Choosing moments to bound the energy of an acyclic C₁₃H₁₅ non-Kekulé triradical in the Hubbard model

The molecule is C₁₃H₁₅, with the SMILES [CH2]C(=C)C(C=C([CH2])[CH2])=CC=CC=C. Its 13 carbons, numbered in that order, have one π orbital each, and the 12 bonds are 1–2–3, 4–5–6–7, 9–10–11–12–13, 2–4, 4–9 and 6–8. The Hamiltonian is H = −t Σ hᵢⱼ + U Σ nᵢ↑nᵢ↓, where hᵢⱼ = Σσ (c†ᵢσ cⱼσ + h.c.) hops along a bond. Here t = 1 and U = 6, so energies are in units of t.

E₀ is the lowest energy of this finite lattice model with 13 π electrons. Which of nine families of constraints raise a lower bound on it most?

Bounds are rounded outwards (lower ones down, upper ones up). Unless stated otherwise, gaps and percentages come from the printed numbers.

The Hückel levels are ±2.175, ±1.732, ±1.618, ±1.126, ±0.618 and 0 (three times), so 13 free electrons leave an open shell, with three in the three orbitals at 0, at a total of −14.54. With the interaction, the best determinant found gives E₀ ≤ −3.870, and a matrix-product state of bond dimension 200 gives E₀ ≤ −4.923. Their difference, 1.053, serves as the correlation energy.

A ground state chosen with total Sᶻ = ½ makes the matrix ⟨A†B⟩ positive semidefinite for A, B in any list of operators, and has ⟨A†(Σnᵢ − 13)⟩ = ⟨A†(Sᶻ − ½)⟩ = 0, so the least ⟨H⟩ under these conditions is a lower bound. The first list has 1, cᵢσ, nᵢ, nᵢ↑nᵢ↓, cᵢ↑cᵢ↓, the spins Sᵢ and their adjoints. Averaging over particle–hole conjugation and the four permutations of the atoms that preserve H leaves 476 unknown moments, and the bound is −14.539, which up to rounding is no better than dropping the interaction. No state has the optimal moments found. They make atom 2 empty, single and double with probabilities p₀ = 0.000, p₁ = 1.000 and p₂ = 0.000, for which Cauchy–Schwarz limits √(⟨h₁₂⟩² + ⟨h₂₃⟩² + ⟨h₂₄⟩²) to √(8p₁)(√p₀ + √p₂) = 0.00, yet they have √(1.318² + 1.318² + 0.712²) = 2.00.

At atom 2 the equations of motion are
  [c₂↑, H] = −c₁↑ − c₃↑ − c₄↑ + 6n₂↓c₂↑,
  [n₂↓c₂↑, H] = 6n₂↓c₂↑ − (n₂↓c₁↑ − S⁻₂c₁↓ + c†₁↓c₂↑c₂↓) − (n₂↓c₃↑ − S⁻₂c₃↓ + c†₃↓c₂↑c₂↓) − (n₂↓c₄↑ − S⁻₂c₄↓ + c†₄↓c₂↑c₂↓).
They suggest some of these nine candidates, each taken together with adjoints, spin-rotated images and i ↔ j:
- Hubbard operators: nᵢ↓cᵢ↑ on the 13 atoms
- bond hops: c†ᵢσ cⱼσ′ on the 12 bonds
- spin-dressed electrons: Sᶻᵢcⱼ↑ + S⁻ᵢcⱼ↓ on the 12 bonds
- charge-dressed electrons: nᵢcⱼ↑ on the 12 bonds
- electron triples: cᵢ↑cᵢ↓cⱼ↑ on the 12 bonds
- spin twists: Sᵢ×Sⱼ on the 12 bonds
- distant spin dressings: Sᶻᵢcₖ↑ + S⁻ᵢcₖ↓ on the 14 pairs i, k two bonds apart
- three-site operators: the spin-½ parts of c†cc, one factor per atom, on the 14 connected triples
- three-site density matrices: ρ ⪰ 0 on the 14 connected triples

Each round tries every candidate left. The table gives the share of the remaining gap that it closes, and the best is kept. A row ends when its family is kept, and too large means over 3500 moments. Nothing tried in round 6 reaches 2%, so we stop there. Figures for sets whose bounds aren't printed use unrounded values.

candidate | round 1 | round 2 | round 3 | round 4 | round 5 | round 6
Hubbard operators | 87%
bond hops | 87% | 10% | 15% | 1% | 6% | too large
spin-dressed electrons | 0% | 58%
charge-dressed electrons | 73% | 18% | 3% | 5% | too large | too large
electron triples | 0% | 0% | 0% | 0% | 1% | 1%
spin twists | 0% | 0% | 33% | 4% | 6%
distant spin dressings | 0% | 25% | 58%
three-site operators | 0% | too large | too large | too large | too large | too large
three-site density matrices | 86% | 38% | 53% | 6%

round | added | moments | largest block | seconds for the kept set | E₀ ≥ | gap/correlation energy
1 | Hubbard operators | 645 | 22 | 0.3 | −6.203 | 122%
2 | spin-dressed electrons | 1211 | 42 | 1.2 | −5.461 | 51%
3 | distant spin dressings | 2242 | 64 | 5.6 | −5.151 | 22%
4 | three-site density matrices | 2996 | 64 | 15 | −5.137 | 20%
5 | spin twists | 3136 | 64 | 17 | −5.124 | 19%

The spin-dressed electrons work together with the Hubbard operators: they raise the bound by under 0.001 in round 1, but by 0.742 in round 2. Once the Hubbard operators are in, the gain from bond hops falls from 8.325 to 0.124. Leaving one family out of the final set multiplies its gap by 3.4 (Hubbard operators), 2.9 (spin-dressed electrons), 1.27 (distant spin dressings), 1.09 (three-site density matrices) and 1.06 (spin twists).

Here are some uncertified moments of the optima found, beside the symmetry-averaged trial state's. Spin correlations are left out where the energy needn't fix them yet.

moment | round 1 | round 2 | round 5 | trial state
⟨n₁↑n₁↓⟩ | 0.030 | 0.032 | 0.033 | 0.032
⟨n₂↑n₂↓⟩ | 0.082 | 0.076 | 0.076 | 0.075
⟨n₄↑n₄↓⟩ | 0.076 | 0.075 | 0.076 | 0.075
⟨n₅↑n₅↓⟩ | 0.053 | 0.056 | 0.056 | 0.054
⟨n₆↑n₆↓⟩ | 0.084 | 0.077 | 0.077 | 0.076
⟨n₇↑n₇↓⟩ | 0.029 | 0.031 | 0.031 | 0.031
⟨n₉↑n₉↓⟩ | 0.057 | 0.059 | 0.060 | 0.056
⟨h₁₂⟩ | 0.881 | 0.819 | 0.790 | 0.793
⟨h₂₄⟩ | 0.729 | 0.634 | 0.577 | 0.542
⟨h₄₅⟩ | 0.829 | 0.818 | 0.824 | 0.793
⟨h₄₉⟩ | 0.823 | 0.772 | 0.767 | 0.717
⟨h₅₆⟩ | 0.804 | 0.732 | 0.693 | 0.609
⟨h₆₇⟩ | 0.867 | 0.784 | 0.751 | 0.769
⟨h₉,₁₀⟩ | 0.898 | 0.849 | 0.822 | 0.740
⟨S₁·S₂⟩ | – | −0.435 | −0.390 | −0.398
⟨S₂·S₄⟩ | – | −0.291 | −0.184 | −0.181
⟨S₄·S₅⟩ | – | −0.423 | −0.378 | −0.381
⟨S₄·S₉⟩ | – | −0.389 | −0.333 | −0.321
⟨S₅·S₆⟩ | – | −0.358 | −0.275 | −0.239
⟨S₆·S₇⟩ | – | −0.408 | −0.358 | −0.379

With the multipliers checked in interval arithmetic, the families kept give −5.124 ≤ E₀ ≤ −4.923. For other values of U, here is the bracket with the first list and Hubbard operators, and the share of it that one more family closes. Families that would need 1800 moments or more in the original model are left out.

U | 1 | 2 | 4 | 8 | 16
E₀ ≤ | −11.865 | −9.701 | −6.688 | −3.845 | −2.006
E₀ ≥ | −12.274 | −10.469 | −7.889 | −5.055 | −2.822
bond hops | 2% | 8% | 11% | 8% | 6%
spin-dressed electrons | 61% | 60% | 58% | 59% | 62%
charge-dressed electrons | 11% | 14% | 17% | 18% | 16%
electron triples | 0% | 0% | 0% | 0% | 0%
spin twists | 0% | 0% | 0% | 0% | 0%
distant spin dressings | 57% | 48% | 33% | 20% | 10%
three-site density matrices | 34% | 31% | 34% | 41% | 48%